A sum of squares for spinless fermions on a graph of six sites and seven bonds

The c are fermion operators, and n = c†c. There are N particles. Enclose the lowest eigenvalue E₀ of
  (a) H = 2n₁n₂ + 2n₂n₃ + 2n₂n₄ + 2n₃n₄ + 2n₃n₅ + 2n₄n₅ + 2n₅n₆ − (c†₁c₂ + c†₂c₃ + c†₂c₄ + c†₃c₄ + c†₃c₅ + c†₄c₅ + c†₅c₆ + h.c.); N = 2
  (b) H = 2n₁n₂ + 2n₂n₃ + 2n₂n₄ + 2n₃n₄ + 2n₃n₅ + 2n₄n₅ + 2n₅n₆ + (c†₁c₂ − c†₂c₃ − c†₂c₄ + c†₃c₄ − c†₃c₅ − c†₄c₅ + c†₅c₆ + h.c.); N = 2

Bounds are rounded outwards (lower ones down, upper ones up). Unless stated otherwise, percentages come from the rounded numbers as printed.

(a) The aim is to write the energy as a constant plus squares A†A, whose means cannot be negative. H is unchanged by complex conjugation and the site permutations (3 4) and (1 6)(2 5). Average the ground state over the group that these generate, and write ≃ between operators that then have equal means. Then H ≃ −4c†₁c₂ − 8c†₂c₃ − 2c†₃c₄ + 4n₁n₂ + 8n₂n₃ + 2n₃n₄. Take
  A₁ = 5c₃ − 7c₅ + 5c₆ − 3n₂c₃
    A₁†A₁ = 25n₃ + 49n₅ + 25n₆ − 21n₂n₃ − (35c†₃c₅ − 25c†₃c₆ + 35c†₅c₆ − 21n₂c†₃c₅ + 15n₂c†₃c₆ + h.c.) ≃ 25n₁ + 49n₂ + 25n₃ − 70c†₁c₂ + 50c†₁c₃ − 70c†₂c₃ − 21n₂n₃ + 42n₂c†₃c₅ − 30n₅c†₁c₃
  A₂ = 5c†₁ + 8c†₂ + 7c†₃ + 8c†₄ − 5n₅c†₃ − 5n₅c†₄
    A₂†A₂ = 202 − 25n₁ − 64n₂ − 49n₃ − 64n₄ − 100n₅ + 45n₃n₅ + 55n₄n₅ − (40c†₁c₂ + 35c†₁c₃ + 40c†₁c₄ + 56c†₂c₃ + 64c†₂c₄ + 56c†₃c₄ − 25n₅c†₁c₃ − 25n₅c†₁c₄ − 40n₅c†₂c₃ − 40n₅c†₂c₄ − 50n₅c†₃c₄ + h.c.) ≃ 202 − 25n₁ − 164n₂ − 113n₃ − 80c†₁c₂ − 150c†₁c₃ − 240c†₂c₃ − 112c†₃c₄ + 100n₂n₃ + 100n₂c†₃c₄ + 160n₂c†₃c₅ + 100n₅c†₁c₃
  A₃ = 4n₄ + 2c†₃c₄ − c†₃c₅ − c†₄c₃ − 4c†₄c₅ + c†₅c₃ + 9n₂n₄
    A₃†A₃ = 2n₃ + 20n₄ + 17n₅ + 153n₂n₄ − 5n₃n₄ − 2n₃n₅ − 16n₄n₅ − (4c†₃c₄ − 4c†₃c₅ + 18c†₄c₅ + 9n₂c†₃c₄ + 36n₂c†₄c₅ − 3n₃c†₄c₅ + 4n₄c†₃c₅ + 4n₅c†₃c₄ + h.c.) ≃ 17n₂ + 22n₃ − 28c†₂c₃ − 8c†₃c₄ + 135n₂n₃ − 5n₃n₄ − 26n₂c†₃c₄ − 72n₂c†₃c₅ − 2n₃c†₂c₄
  (Σn − 2) ≃ −2 + 2n₁ + 2n₂ + 2n₃, whose mean is 0
Let W = 3A₁†A₁ + A₂†A₂ + 4A₃†A₃ − 25(Σn − 2), and compare it with the energy term by term:
operator | coefficient in W | in 72H
c†₁c₂ | 3·(−70) − 80 = −290 | −288
c†₂c₃ | 3·(−70) − 240 + 4·(−28) = −562 | −576
c†₃c₄ | −112 + 4·(−8) = −144 | −144
n₁n₂ | 0 | 288
n₂n₃ | 3·(−21) + 100 + 4·135 = 577 | 576
n₃n₄ | 4·(−5) = −20 | 144
n₃ | 3·25 − 113 + 4·22 − 25·2 = 0 | 0
c†₁c₃ | 3·50 − 150 = 0 | 0
n₂ | 3·49 − 164 + 4·17 − 25·2 = 1 | 0
n₂c†₃c₅ | 3·42 + 160 + 4·(−72) = −2 | 0
n₁ | 3·25 − 25 − 25·2 = 0 | 0
n₅c†₁c₃ | 3·(−30) + 100 = 10 | 0
n₂c†₃c₄ | 100 + 4·(−26) = −4 | 0
n₃c†₂c₄ | 4·(−2) = −8 | 0
1 | 202 − 25·(−2) = 252 | 0
So 72H ≃ W − 252 − n₂ + 2c†₁c₂ − 14c†₂c₃ + 288n₁n₂ − n₂n₃ + 164n₃n₄ + 4n₂c†₃c₄ + 2n₂c†₃c₅ + 8n₃c†₂c₄ − 10n₅c†₁c₃. As ⟨W⟩ ≥ 0 and products of n's have means in [0, 1] and the other terms in [−½, ½], E₀ ≥ (−252 − 1 − 1 − 7 − 1 − 2 − 1 − 4 − 5)/72 = −137/36 ≥ −3.8056.

For an upper bound, fill the orthogonal orbitals (4, 4, 2, 2, 0, −1) and (−1, 0, 2, 2, 4, 4). Then γᵢⱼ = ⟨c†ᵢcⱼ⟩ is the sum of vᵢvⱼ/|v|² over the orbitals v, so γ₁₁ = γ₆₆ = 17/41, γ₂₂ = γ₅₅ = γ₁₂ = γ₅₆ = 16/41, γ₃₃ = γ₄₄ = γ₂₃ = γ₂₄ = γ₃₄ = γ₃₅ = γ₄₅ = 8/41. By Wick's theorem, ⟨nᵢnⱼ⟩ = γᵢᵢγⱼⱼ − γᵢⱼ², so ⟨n₁n₂⟩ = ⟨n₅n₆⟩ = 16/1681, ⟨n₂n₃⟩ = ⟨n₂n₄⟩ = ⟨n₃n₅⟩ = ⟨n₄n₅⟩ = 64/1681, ⟨n₃n₄⟩ = 0. This gives −4·(16/41) − 10·(8/41) = −144/41 from the hopping and 4·(16/1681) + 8·(64/1681) = 576/1681 from the interaction. So ⟨H⟩ = −5328/1681 ≤ −3.1695.

Hence −3.8056 ≤ E₀ ≤ −3.1695, a gap of 18% of the energy that the trial state gains by hopping (3.512). Numerically (uncertified) E₀ ≈ −3.2827, so the lower bound has 82% of the slack. Of the unrounded lower bound's slack in the ground state, in shares rounded to add up, the squares in turn hold 11%, 11%, 19%, and the leftover terms 59%.

(b) Average as before. Then H ≃ 4c†₁c₂ − 8c†₂c₃ + 2c†₃c₄ + 4n₁n₂ + 8n₂n₃ + 2n₃n₄. Take
  A₁ = 7 − 6n₂ − 9n₄ − 6c†₃c₂ + 3c†₃c₄ − 2c†₅c₃ − 10c†₅c₄ + 12n₃n₅
    A₁†A₁ = 49 − 12n₂ + 4n₃ + 64n₄ − 36n₂n₃ + 108n₂n₄ − 9n₃n₄ + 308n₃n₅ − 100n₄n₅ − 144n₂n₃n₅ − 216n₃n₄n₅ − (42c†₂c₃ + 18c†₂c₄ − 41c†₃c₄ + 14c†₃c₅ + 70c†₄c₅ + 18n₂c†₃c₄ − 12n₂c†₃c₅ − 60n₂c†₄c₅ − 18n₃c†₂c₄ + 120n₃c†₄c₅ − 54n₄c†₂c₃ − 48n₄c†₃c₅ + 72n₅c†₂c₃ − 16n₅c†₃c₄ − 60c†₂c†₅c₄c₃ + h.c.) ≃ 49 − 12n₂ + 68n₃ − 288c†₂c₃ + 82c†₃c₄ + 280n₂n₃ − 9n₃n₄ − 4n₂c†₃c₄ − 216n₂n₃n₄ − 144n₂n₃n₅
  A₂ = 9n₅ + 8c†₅c₆ (a G condition, as squares of one-body operators are called)
    A₂†A₂ = 81n₅ + 64n₆ − 64n₅n₆ + (72c†₅c₆ + h.c.) ≃ 64n₁ + 81n₂ + 144c†₁c₂ − 64n₁n₂
  (Σn − 2) ≃ −2 + 2n₁ + 2n₂ + 2n₃, whose mean is 0
Let W = A₁†A₁ + A₂†A₂ − 34(Σn − 2):
operator | in W | in 36H
c†₁c₂ | 144 | 144
c†₂c₃ | −288 | −288
c†₃c₄ | 82 | 72
n₁n₂ | −64 | 144
n₂n₃ | 280 | 288
n₃n₄ | −9 | 72
n₂ | −12 + 81 − 34·2 = 1 | 0
n₃ | 68 − 34·2 = 0 | 0
n₂c†₃c₄ | −4 | 0
n₂n₃n₅ | −144 | 0
n₂n₃n₄ | −216 | 0
n₁ | 64 − 34·2 = −4 | 0
1 | 49 − 34·(−2) = 117 | 0
So 36H ≃ W − 117 + 4n₁ − n₂ − 10c†₃c₄ + 208n₁n₂ + 8n₂n₃ + 81n₃n₄ + 4n₂c†₃c₄ + 216n₂n₃n₄ + 144n₂n₃n₅. Thus E₀ ≥ (−117 − 1 − 5 − 2)/36 = −125/36 ≥ −3.4723.

For an upper bound, fill the orthogonal orbitals (−2, 3, 2, 2, 3, −2) and (1, −1, 0, 0, 1, −1). Then γ₁₁ = γ₆₆ = 25/68, γ₂₂ = γ₅₅ = 35/68, γ₃₃ = γ₄₄ = γ₃₄ = 2/17, γ₁₂ = γ₅₆ = −29/68, γ₂₃ = γ₂₄ = γ₃₅ = γ₄₅ = 3/17. By Wick's theorem, ⟨n₁n₂⟩ = ⟨n₅n₆⟩ = 1/136, ⟨n₂n₃⟩ = ⟨n₂n₄⟩ = ⟨n₃n₅⟩ = ⟨n₄n₅⟩ = 1/34, ⟨n₃n₄⟩ = 0. This gives 4·(−29/68) − 8·(3/17) + 2·(2/17) = −49/17 from the hopping and 4·(1/136) + 8·(1/34) = 9/34 from the interaction. So ⟨H⟩ = −89/34 ≤ −2.6176.

Hence −3.4723 ≤ E₀ ≤ −2.6176, a gap of 30% of the energy that the trial state gains by hopping (2.882). Numerically E₀ ≈ −2.6799, so the lower bound has 93% of the slack. The squares hold 54%, 13%, and the leftover terms 33%.